Ground-state phase diagram of the Ising model on the ruby lattice

The infinite ruby lattice has sites (−1,−1), (2,−1), (1,1), (3,1), (−1,2), (1,3), repeated with periods (5,0) and (0,5), with metric R² = x² + xy + y². Each site has a spin σ = ±1, and H = Σ J σᵢσⱼ − Σ h σᵢ, counting each pair once, with couplings labelled by symmetry class.

class | R² | example | pairs per site
1 | 3 | (2,−1) to (1,1) | 1
2 | 4 | (1,1) to (3,1) | 1
3 | 7 | (4,−1) to (1,1) | 1

Bound the ground-state energy per site, E₀, for all real J₁, J₂, J₃ and h.

With spatial averages M = ⟨σ⟩ and C = ⟨σᵢσⱼ⟩, the energy per site is E = −hM + J₁C₁ + J₂C₂ + J₃C₃. An inequality that holds in every state of a small cluster can be averaged over all the cluster's symmetry images. That makes it a linear constraint on these moments in any configuration, periodic or not. Below, a, b, c, … are the values on a cluster's sites, in order, and brackets give the classes of their pairs. A star marks the image under reversal of all spins.

On the pair a (4,−1), b (1,1) [in class 3], L₁ = ⟨(1−a)(1−b)⟩ = 1 − 2M + C₃ ≥ 0.
On (1,1), (3,1) [in class 2], L₂ = ⟨(1−a)(1−b)⟩ = 1 − 2M + C₂ ≥ 0.
On (2,−1), (1,1) [in class 1], L₃ = ⟨(1−a)(1−b)⟩ = 1 − 2M + C₁ ≥ 0.
On the right triangle a (2,−1), b (1,1), c (3,1) [ab in class 1; bc in 2; ac in 3], ⟨(a−b+c)²⟩ = 3 − 2C₁ − 2C₂ + 2C₃ ≥ 1, as the sum is odd, so L₄ = 1 − C₁ − C₂ + C₃ ≥ 0.
On the sites of L₄, (b+c−a)² ≥ 1 gives L₅ = 1 − C₁ + C₂ − C₃ ≥ 0.
On (1,1), (3,1), (1,3) [all pairs in class 2], (a+b+c)² ≥ 1 gives L₆ = 1 + 3C₂ ≥ 0.
On the sites of L₄, (a+b−c)² ≥ 1 gives L₇ = 1 + C₁ − C₂ − C₃ ≥ 0.
On the rectangle a (2,−1), b (4,−1), c (1,1), d (3,1) [ac, bd in 1; ab, cd in 2; ad, bc in 3], ⟨(a+b+c+d−1)²⟩ = 5 − 8M + 4C₁ + 4C₂ + 4C₃ ≥ 1, so L₈ = 1 − 2M + C₁ + C₂ + C₃ ≥ 0.

These and their starred images enclose a polytope with 15 vertices, listed here up to reversal. As E is linear, its least value at a vertex bounds E₀ from below.

vertex | k with Lₖ = 0 | M | C₁ | C₂ | C₃ | E
I | 1, 2, 3, 4, 5, 7 | 1 | 1 | 1 | 1 | J₁ + J₂ + J₃ − h
II | 1, 2, 6, 8 | 1/3 | 1/3 | −1/3 | −1/3 | (J₁ − J₂ − J₃ − h)/3
III | 2, 3, 5, 6, 7 | 1/3 | −1/3 | −1/3 | 1 | (3J₃ − J₁ − J₂ − h)/3
IV | 1, 1*, 4, 6, 8, 8* | 0 | 1/3 | −1/3 | −1 | (J₁ − J₂ − 3J₃)/3
V | 1, 1*, 3, 3*, 4, 7, 8, 8* | 0 | −1 | 1 | −1 | J₂ − J₁ − J₃
VI | 1, 2, 3, 8 | 1/2 | 0 | 0 | 0 | −h/2
VII | 2, 3, 6, 8 | 1/3 | −1/3 | −1/3 | 1/3 | (J₃ − J₁ − J₂ − h)/3
VIII | 3, 3*, 6, 7, 8, 8* | 0 | −1 | −1/3 | 1/3 | (J₃ − 3J₁ − J₂)/3
IX | 1, 2, 4, 5, 6 | 1/3 | 1 | −1/3 | −1/3 | (3J₁ − J₂ − J₃ − h)/3

Periodic structures realize these:
I: σ = +1 everywhere.
II: σ = −1 only where 2x − y ≡ 4 mod 5 (6-site cell).
III: σ = −1 only where x + y ≡ 2, 3 mod 5 (6-site cell).
IV: σ = −1 only where x + y ≡ 3, 4 mod 5 (6-site cell).
V: σ = −1 only where x ≡ 1, 3 mod 5 (6-site cell).
VI: σ = −1 only at (−1,−3), (1,1), (2,4), with periods (5,0), (−5,10) (12-site cell).
VII: σ = −1 only at (−1,−3), (1,−2), (1,1), (2,4), with periods (5,0), (−5,10) (12-site cell).
VIII: σ = −1 only where y ≡ 1, 4, 7, 8 mod 10 (12-site cell).
IX: σ = −1 only where x − y ≡ 0 mod 3 (18-site cell).

As all 15 are realized, the bound is always exact. A realized vertex is a ground state wherever no adjacent vertex (in brackets) is lower, for example:
VII: J₁ ≥ J₃ (II), J₃ ≥ 0 (III), 2J₁ + 2J₂ ≥ 2J₃ + h (VI), h ≥ 2J₁ (VIII).
VIII: 2J₁ + 2J₃ ≥ h (III), 2J₁ + 2J₃ + h ≥ 0 (III*), J₁ ≥ J₃ (IV), J₂ ≥ J₃ (V), 2J₁ ≥ h (VII), 2J₁ + h ≥ 0 (VII*).
IX: 2J₂ + 2J₃ ≥ h (I), J₁ ≤ 0 (II), J₃ ≥ J₁ (III), h ≥ 2J₁ + 2J₃ (IV), h ≥ 0 (IX*).

The last table starts from the box in which each moment has its own range, and admits the Lₖ by cluster size. It counts the region's vertices and those that a structure realizes. The searches whose results were kept took under 0.01 s, with candidate clusters and inequalities already listed.

inequalities | vertices | realized | relative volume
none | 16 | 2 | 11.0
up to 2 sites | 9 | 3 | 2.75
up to 3 sites | 12 | 9 | 1.09
up to 4 sites | 15 | 15 | 1.00